Three-index conditions on a few orbitals: H₃SiNH, (7e, 7o)

The model geometry is Cs, with these bond lengths in Å: Si–N 1.76; N–H1 1.02; Si–H2 1.50; Si–H3, Si–H4 1.49. Angles: H2–Si–N 117°, H3–Si–N 107°, H1–N–Si 117°. Dihedrals: H3–Si–N–H1 −122°, H2–Si–N–H1 0°. H is the Coulomb Hamiltonian of 7 electrons in the 7 natural orbitals of a ²A″ CASSCF/cc-pVDZ solution, with 9 inner orbitals (7 a′, 2 a″) kept full. This finite model is defined by its integrals in double precision, and its lower bounds say nothing about the continuum.

Orbitals (Cs labels; main atomic weights):
1 (a′): σ(Si–H2); H2 1s 37%, Si 3p 27%, Si 3s 15%
2 (a′): σ(Si–N, N–H1); N 2p 59%, H1 1s 22%
3 (a′): σ(Si–N, N–H, Si–H); N 2p 48%, H2 1s 16%, H1 1s 14%
4 (a″): N 2p
5 (a′): σ*(Si–N, Si–H2); Si 3s 23%, Si 3p 22%, H2 1s 18%
6 (a′): σ*(N–H1); H1 1s 51%, N 2p 29%
7 (a′): σ*(Si–N, Si–H2); Si 3p 47%, H2 1s 20%, non-valence 23%

The determinant Φ with occupations |2221000⟩ and unpaired spins up lies at −345.6657 hartree. E is H's lowest doublet eigenvalue, in millihartree (mEh) from there, and −E will be called the correlation energy. On which orbitals must T1 and T2′ be imposed to mend the DQG lower bound?

Energy bounds are rounded outwards (lower ones down, upper ones up). The gaps and percentages that follow come from the printed numbers.

⟨H⟩ is linear in the one- and two-electron density matrices (the moments), so its minimum under conditions that every state obeys is a lower bound, here certified in interval arithmetic. The minimizing moments are called the optimum. With annihilators a, occupations n = a†a and their total N, ⟨B†B⟩ ≥ 0 for any linear combination B of monomials aa (D), a†a† (Q) or a†a (G). For aaa (T1) or a†aa (T2), the three-electron terms cancel in ⟨B†B + BB†⟩ ≥ 0. T2′ is ⟨B†B + CC†⟩ ≥ 0, where C is of type a†aa and B adds single annihilators to it. With S_z = S = 1/2, the sum rules are ⟨X(N↑ − 4)⟩ = ⟨X(N↓ − 3)⟩ = ⟨XS₊⟩ = 0 for X = 1 or a†a.

Full CI (364 ²A″ functions) gives a state Ψ with the leading weights |2221000⟩ 0.968, |2021020⟩ 0.0039, |2111110⟩ 0.0037, |1211101⟩ 0.0036, |2201200⟩ 0.0031, |0221200⟩ 0.0022 and occupations 1.983, 1.978, 1.976, 1.000, 0.026, 0.022, 0.014. Ψ proves E ≤ −57.3978 and is numerically exact, so a lower bound's gap to that is its own slack. DQG gives E ≥ −59.42 in 1.8 s, a gap of 2.0222 mEh, or 3.5% of the correlation energy.

Restricted to k orbitals, T1 and T2′ are matrices with one row for each operator, or C(2k,3) + 2k C(2k,2) + 2k rows. The DQG optimum, with (uncertified) occupations 1.982, 1.977, 1.975, 1.000, 0.028, 0.023, 0.015, violates them by over 10⁻⁵ on 6 of the 21 pairs, 21 of the 35 triples and 35 of the 35 quadruples of orbitals. An eigenvalue is the least value of a condition's mean square over B with coefficients of norm 1. Each line below adds the conditions on one of the most violated sets to DQG, or on all sets of a size at once, as separate matrices.
orbitals | rows | lowest eigenvalue | E ≥ | DQG gap closed
{4,5} | 32 | −0.00037 | −59.41 | 0.5%
{4,7} | 32 | −0.00033 | −59.41 | 0.5%
{5,6,7} | 116 | −0.00077 | −59.390 | 1.5%
{1,2,3} | 116 | −0.00071 | −59.41 | 0.5%
{4,5,6} | 116 | −0.00042 | −59.41 | 0.5%
{2,3,5,6} | 288 | −0.0019 | −59.237 | 9.0%
{2,5,6,7} | 288 | −0.0012 | −59.314 | 5.2%
{2,3,6,7} | 288 | −0.0011 | −59.322 | 4.8%
{3,5,6,7} | 288 | −0.0011 | −59.372 | 2.4%
all pairs | 672 | – | −59.41 | 0.5%
all triples | 4060 | – | −59.363 | 2.8%

Now grow the best of those quadruples, 2 [σ(Si–N, N–H1)], 3 [σ(Si–N, N–H, Si–H)], 5 [σ*(Si–N, Si–H2)] and 6 [σ*(N–H1)], by adding each time the orbital that exposes the lowest eigenvalue. The DQG optimum violates T1 on the set. Take B₁ = a₅↓a₃↓a₂↓ and B₂ = a₆↓a₃↓a₂↓ (braces are anticommutators).
rounded mean of | Ψ | DQG
{B₁†, B₁} = n₂↓n₃↓n₅↓ + (1−n₂↓)(1−n₃↓)(1−n₅↓) = 1 − n₂↓ − n₃↓ − n₅↓ + n₂↓n₃↓ + n₂↓n₅↓ + n₃↓n₅↓ | 0.00461 | 0.00461
{B₂†, B₂} = n₂↓n₃↓n₆↓ + (1−n₂↓)(1−n₃↓)(1−n₆↓) | 0.00075 | 0.00041
{B₁†, B₂} = [n₂↓n₃↓ − (1−n₂↓)(1−n₃↓)]a†₅↓a₆↓ = −(1 − n₂↓ − n₃↓)a†₅↓a₆↓ | −0.00158 | −0.00196
In the last column the cross term's size exceeds the Cauchy–Schwarz limit √(0.00461×0.00041) = 0.00137. For B = B₁ + 2B₂, ⟨B†B + BB†⟩ = 0.00461 + 4×0.00041 − 4×0.00196 = −0.00159, against 0.00129 in Ψ.
The DQG optimum violates T2′ on the set. Take B₁ = a†₅↑a₆↓a₃↓ and B₂ = a†₅↑a₆↓a₂↓.
rounded mean of | Ψ | DQG
{B₁†, B₁} = n₃↓(1−n₅↑)n₆↓ + (1−n₃↓)n₅↑(1−n₆↓) = n₅↑ − n₃↓n₅↑ + n₃↓n₆↓ − n₅↑n₆↓ | 0.01091 | 0.01093
{B₂†, B₂} = n₂↓(1−n₅↑)n₆↓ + (1−n₂↓)n₅↑(1−n₆↓) | 0.00359 | 0.00158
{B₁†, B₂} = [(1−n₅↑)n₆↓ − n₅↑(1−n₆↓)]a†₃↓a₂↓ = −(n₅↑ − n₆↓)a†₃↓a₂↓ | −0.00513 | −0.00462
In the last column the cross term's size exceeds the Cauchy–Schwarz limit √(0.01093×0.00158) = 0.00416. For B = B₁ + 2B₂, ⟨B†B + BB†⟩ = 0.01093 + 4×0.00158 − 4×0.00462 = −0.00123, against 0.00475 in Ψ. With 288 rows on {2,3,5,6} (2.0 s), E ≥ −59.237: 9.0% of the DQG gap is closed.

Adding orbital 1, 4 or 7 would expose an eigenvalue of −0.0016, −0.00078 or −0.0021, so 7 [σ*(Si–N, Si–H2)] is next. The previous optimum violates T1 on the enlarged set. Take B₁ = a₇↑a₆↑a₃↑, B₂ = a₇↑a₅↑a₂↑ and B₃ = a₇↑a₅↑a₃↑.
rounded mean of | Ψ | optimum
{B₁†, B₁} = n₃↑n₆↑n₇↑ + (1−n₃↑)(1−n₆↑)(1−n₇↑) = 1 − n₃↑ − n₆↑ − n₇↑ + n₃↑n₆↑ + n₃↑n₇↑ + n₆↑n₇↑ | 0.00624 | 0.00734
{B₂†, B₂} = n₂↑n₅↑n₇↑ + (1−n₂↑)(1−n₅↑)(1−n₇↑) | 0.00683 | 0.00565
{B₃†, B₃} = n₃↑n₅↑n₇↑ + (1−n₃↑)(1−n₅↑)(1−n₇↑) | 0.00246 | 0.00222
{B₁†, B₂} = [n₇↑ + (1−n₇↑)]a†₃↑a†₆↑a₅↑a₂↑ = a†₃↑a†₆↑a₅↑a₂↑ | −0.00548 | −0.00551
{B₁†, B₃} = [n₃↑n₇↑ − (1−n₃↑)(1−n₇↑)]a†₆↑a₅↑ = −(1 − n₃↑ − n₇↑)a†₆↑a₅↑ | −0.00208 | −0.00160
{B₂†, B₃} = [n₅↑n₇↑ − (1−n₅↑)(1−n₇↑)]a†₂↑a₃↑ = −(1 − n₅↑ − n₇↑)a†₂↑a₃↑ | 0.00344 | 0.00333
For B = B₁ + 2B₂ − 2B₃, the last column gives ⟨B†B + BB†⟩ = 0.00734 + 4×0.00565 + 4×0.00222 − 4×0.00551 + 4×0.00160 − 8×0.00333 = −0.00346, against 0.00228 in Ψ.
The previous optimum violates T2′ on the enlarged set. Take B₁ = a†₅↑a₇↓a₆↓, B₂ = a†₇↑a₇↓a₆↓ and B₃ = a†₇↑a₇↓a₅↓.
rounded mean of | Ψ | optimum
{B₁†, B₁} = (1−n₅↑)n₆↓n₇↓ + n₅↑(1−n₆↓)(1−n₇↓) = n₅↑ − n₅↑n₆↓ − n₅↑n₇↓ + n₆↓n₇↓ | 0.00809 | 0.00979
{B₂†, B₂} = n₆↓(1−n₇↑)n₇↓ + (1−n₆↓)n₇↑(1−n₇↓) | 0.00367 | 0.00308
{B₃†, B₃} = n₅↓(1−n₇↑)n₇↓ + (1−n₅↓)n₇↑(1−n₇↓) | 0.00135 | 0.00076
{B₁†, B₂} = −[n₆↓n₇↓ − (1−n₆↓)(1−n₇↓)]a†₇↑a₅↑ = (1 − n₆↓ − n₇↓)a†₇↑a₅↑ | −0.00089 | −0.00091
{B₁†, B₃} = [n₇↓ + (1−n₇↓)]a†₆↓a†₇↑a₅↓a₅↑ = a†₆↓a†₇↑a₅↓a₅↑ | 0.00055 | 0.00089
{B₂†, B₃} = [(1−n₇↑)n₇↓ − n₇↑(1−n₇↓)]a†₆↓a₅↓ = −(n₇↑ − n₇↓)a†₆↓a₅↓ | 0.00119 | 0.00152
For B = B₁ + 3B₂ − 5B₃, the last column gives ⟨B†B + BB†⟩ = 0.00979 + 9×0.00308 + 25×0.00076 − 6×0.00091 − 10×0.00089 − 30×0.00152 = −0.00345, against 0.02833 in Ψ. With 580 rows on {2,3,5,6,7} (2.1 s), E ≥ −58.845: 28% of the DQG gap is closed.

Adding orbital 1 or 4 would expose an eigenvalue of −0.0024 or −0.0012, so 1 [σ(Si–H2)] is next. The previous optimum violates T1 on the enlarged set. Take B₁ = a₇↑a₆↑a₁↓ and B₂ = a₇↑a₅↑a₁↓.
rounded mean of | Ψ | optimum
{B₁†, B₁} = n₁↓n₆↑n₇↑ + (1−n₁↓)(1−n₆↑)(1−n₇↑) = 1 − n₁↓ − n₆↑ − n₇↑ + n₁↓n₆↑ + n₁↓n₇↑ + n₆↑n₇↑ | 0.00464 | 0.00373
{B₂†, B₂} = n₁↓n₅↑n₇↑ + (1−n₁↓)(1−n₅↑)(1−n₇↑) | 0.00118 | 0.00019
{B₁†, B₂} = [n₁↓n₇↑ − (1−n₁↓)(1−n₇↑)]a†₆↑a₅↑ = −(1 − n₁↓ − n₇↑)a†₆↑a₅↑ | 0.00151 | 0.00146
In the last column the cross term's size exceeds the Cauchy–Schwarz limit √(0.00373×0.00019) = 0.00084. For B = B₁ − 2B₂, ⟨B†B + BB†⟩ = 0.00373 + 4×0.00019 − 4×0.00146 = −0.00135, against 0.00332 in Ψ.
The previous optimum violates T2′ on the enlarged set. Take B₁ = a†₁↓a₂↑a₁↑ and B₂ = a†₁↓a₃↑a₁↑.
rounded mean of | Ψ | optimum
{B₁†, B₁} = n₁↑(1−n₁↓)n₂↑ + (1−n₁↑)n₁↓(1−n₂↑) = n₁↓ − n₁↑n₁↓ + n₁↑n₂↑ − n₁↓n₂↑ | 0.00277 | 0.00188
{B₂†, B₂} = n₁↑(1−n₁↓)n₃↑ + (1−n₁↑)n₁↓(1−n₃↑) | 0.00152 | 0.00074
{B₁†, B₂} = [n₁↑(1−n₁↓) − (1−n₁↑)n₁↓]a†₂↑a₃↑ = (n₁↑ − n₁↓)a†₂↑a₃↑ | 0.00124 | 0.00124
In the last column the cross term's size exceeds the Cauchy–Schwarz limit √(0.00188×0.00074) = 0.00118. For B = 2B₁ − 3B₂, ⟨B†B + BB†⟩ = 4×0.00188 + 9×0.00074 − 12×0.00124 = −0.00070, against 0.00988 in Ψ. With 1,024 rows on {1,2,3,5,6,7} (8.7 s), E ≥ −57.5295: 93% of the DQG gap is closed.

Orbital 4 [N 2p] comes last. With 1,652 rows on {1,2,3,4,5,6,7} (19 s), E ≥ −57.4674: 97% of the DQG gap is closed, and 0.0696 mEh (0.12% of the correlation energy) is left.

So 6 of the 7 orbitals, with 62% of the rows, bring 97% of what all 7 gain.